Order of two Bloch levels at k = (0, 1, 0) in a base-centred monoclinic lattice with space group Cm

A particle in the infinite continuum has H = −∇² + V, with

V = 0.8 C₁ + 0.4 C₂ + 0.4 C₃
C₁ = cos x cos y
C₂ = sin z
C₃ = cos(x + z) cos y

The coordinates are the phases bᵢ·r of the conventional cell's reciprocal basis, so ∇² = ∂x² + 0.5∂x∂z + 0.75∂y² + 2∂z², with energies in units of ħ²b₁²/2m. Reciprocal vectors G = (h, j, l) have integer entries with h + j even, and |G|² = h² + 0.5hl + 0.75j² + 2l².

At Bloch vector k = (0, 1, 0), sector A is odd under (x, y, z) → (x, −y, z). Sector B is even under (x, −y, z). Bound their lowest levels, E_A and E_B, and Δ = E_B − E_A.

Bounds are rounded outwards (lower ones down, upper ones up). Percentages and bounds on Δ come from the printed numbers.

Term by term V ≥ −(0.8×1 + 0.4×1 + 0.4×1) = −1.6, and subdividing the cell proves V ≥ v = −1.41.

Sector A has symmetrized waves of kinetic energy 0.75, 2.75, 2.75, …, of which nine are needed.

function | kinetic energy t | mean square
f₁ = sin y | 0.75 | 1/2
f₂ = sin y sin z | 2.75 | 1/4
f₃ = sin x sin 2y | 4 | 1/4
f₄ = cos x sin 2y | 4 | 1/4
f₅ = sin(x − z) sin 2y | 5.5 | 1/4
f₆ = sin(x + z) sin 2y | 6.5 | 1/4
f₇ = cos(x + z) sin 2y | 6.5 | 1/4
f₈ = sin y cos 2z | 8.75 | 1/4
f₉ = sin(x + 2z) sin 2y | 13 | 1/4

C₁f₁ = (1/2) f₄
C₂f₁ = f₂
C₃f₁ = (1/2) f₇
Vf₁ = 0.4 f₂ + 0.4 f₄ + 0.2 f₇
C₁f₂ = −(1/4) f₅ + (1/4) f₆
C₂f₂ = (1/2) f₁ − (1/2) f₈
C₃f₂ = −(1/4) f₃ + (1/4) f₉
Vf₂ = 0.2 f₁ − 0.1 f₃ − 0.2 f₅ + 0.2 f₆ − 0.2 f₈ + 0.1 f₉

So f₁ has energy θ = 0.75, and squared couplings (after normalization) w₂ = 0.4²/2 = 0.08, w₄ = 0.4²/2 = 0.08 and w₇ = 0.2²/2 = 0.02. Orthogonal to f₁ and f₂, H ≥ t + v ≥ 2.75 − 1.41 = 1.34. So E = 0.664 is a lower bound if the Schur complement of H − E on f₁ and f₂ is nonnegative. Each other function lowers that by at most the product of its couplings over t + v − E, which leaves 1/2 × [[a, b], [b, c]], with
a = 0.086 − 0.08/1.926 − 0.02/4.426 ≥ 0.0399
c = 1.043 − 0.005/1.926 − 0.02/3.426 − 0.02/4.426 − 0.02/6.676 − 0.005/10.926 ≥ 1.0265
b = 0.2
As a > 0 and ac ≥ b², E_A ≥ 0.664. From above, f₁ + u f₂ has energy (0.75 + 0.4 u + 1.375 u²)/(1 + 0.5 u²), and u = −0.2 gives E_A ≤ 0.711.

Sector B starts at t = 0.75, 1, 1, …, of which eleven are needed.

function | t | mean square
g₁ = cos y | 0.75 | 1/2
g₂ = cos x | 1 | 1/2
g₃ = sin(x − z) | 2.5 | 1/2
g₄ = cos y cos z | 2.75 | 1/4
g₅ = cos y sin z | 2.75 | 1/4
g₆ = cos(x + z) | 3.5 | 1/2
g₇ = sin(x + z) | 3.5 | 1/2
g₈ = cos x cos 2y | 4 | 1/4
g₉ = cos 2x cos y | 4.75 | 1/4
g₁₀ = cos(x + z) cos 2y | 6.5 | 1/4
g₁₁ = cos(2x + z) cos y | 7.75 | 1/4

C₁g₁ = (1/2) g₂ + (1/2) g₈
C₂g₁ = g₅
C₃g₁ = (1/2) g₆ + (1/2) g₁₀
Vg₁ = 0.4 g₂ + 0.4 g₅ + 0.2 g₆ + 0.4 g₈ + 0.2 g₁₀
C₁g₂ = (1/2) g₁ + (1/2) g₉
C₂g₂ = −(1/2) g₃ + (1/2) g₇
C₃g₂ = (1/2) g₄ + (1/2) g₁₁
Vg₂ = 0.4 g₁ − 0.2 g₃ + 0.2 g₄ + 0.2 g₇ + 0.4 g₉ + 0.2 g₁₁

Here θ = 0.75, and w₂ = 0.4² = 0.16, w₅ = 0.4²/2 = 0.08, w₆ = 0.2² = 0.04, w₈ = 0.4²/2 = 0.08 and w₁₀ = 0.2²/2 = 0.02. Keeping g₁ and g₂, with E = −0.42 below 1 − 1.41:
a = 1.17 − 0.08/1.76 − 0.04/2.51 − 0.08/3.01 − 0.02/5.51 ≥ 1.078
c = 1.42 − 0.04/1.51 − 0.02/1.76 − 0.04/2.51 − 0.08/3.76 − 0.02/6.76 ≥ 1.341
b = 0.4
As a > 0 and ac ≥ b², E_B ≥ −0.42. From above, g₁ + u g₂ has energy (0.75 + 0.8 u + u²)/(1 + u²), and u = −0.74 gives E_B ≤ 0.46.

So far −1.131 ≤ Δ ≤ −0.204, which already puts B lower. Now let P project on a sector's n functions of least kinetic energy, listed above or not. Ritz's upper bound ignores the rest. Schur's lower bound keeps the couplings to them, but lowers V to −1.41 among them. Aronszajn's lowers W = V + 1.41 ≥ 0 to WP(PWP)⁻¹PW, and also bounds the second level, which Temple's inequality needs.

sector | n | Ritz (upper) | Schur | Aronszajn | Temple | (upper − best lower)/splitting | time
A | 1 | 0.75 | 0.59 | 0.61 | 0.44 | 46% | 2 ms
A | 3 | 0.711 | 0.664 | 0.666 | 0.655 | 15% | 2 ms
A | 7 | 0.6870 | 0.6810 | 0.6811 | 0.6740 | 1.9% | 2 ms
A | 16 | 0.68257 | 0.68233 | 0.68233 | 0.68166 | 0.078% | 3 ms
A | 36 | 0.682386 | 0.682367 | 0.682367 | 0.682282 | 0.0062% | 4 ms
A | 85 | 0.68236959 | 0.68236954 | 0.68236954 | 0.68236919 | 1.6×10⁻⁵% | 11 ms
B | 1 | 0.75 | −0.55 | −0.44 | no bound | 388% | 4 ms
B | 3 | 0.46 | 0.31 | 0.33 | −0.17 | 42% | 4 ms
B | 7 | 0.420 | 0.350 | 0.357 | 0.092 | 21% | 4 ms
B | 17 | 0.3801 | 0.3742 | 0.3744 | 0.3235 | 1.9% | 5 ms
B | 38 | 0.375371 | 0.375296 | 0.375298 | 0.373784 | 0.024% | 7 ms
B | 85 | 0.37530400 | 0.37530341 | 0.37530342 | 0.37528311 | 0.00019% | 15 ms

Hence −0.30706617 ≤ Δ ≤ −0.30706554, and B is lower. Among all the levels at this k (uncertified), E_A is band 2 and E_B is band 1.

First-order perturbation theory gives Δ = 0, missing the splitting. Second order gives 0.75 − 0.08/2 − 0.08/3.25 − 0.02/5.75 ≈ 0.68191 for A, which is provably too low, by about 0.15% of |Δ|. For B it gives 0.75 − 0.16/0.25 − 0.08/2 − 0.04/2.75 − 0.08/3.25 − 0.02/5.75 ≈ 0.02736, which is provably too low, by about 113% of |Δ|.

Against E_B ≈ 0.3753, at n = 7 the Ritz value, 0.4198, is 0.0445 too high and the Schur bound, 0.3502, is 0.0251 too low. The omitted part of the state has mean kinetic energy 4.1 and mean potential −0.2 (uncertified), where the bound assumes −1.41. Giving every omitted function the least of their kinetic energies, 3.5, makes the Schur bound 0.3281, which multiplies its error by 1.9. Using the floor −1.6 instead makes the Schur bound 0.3434, which multiplies its error by 1.3.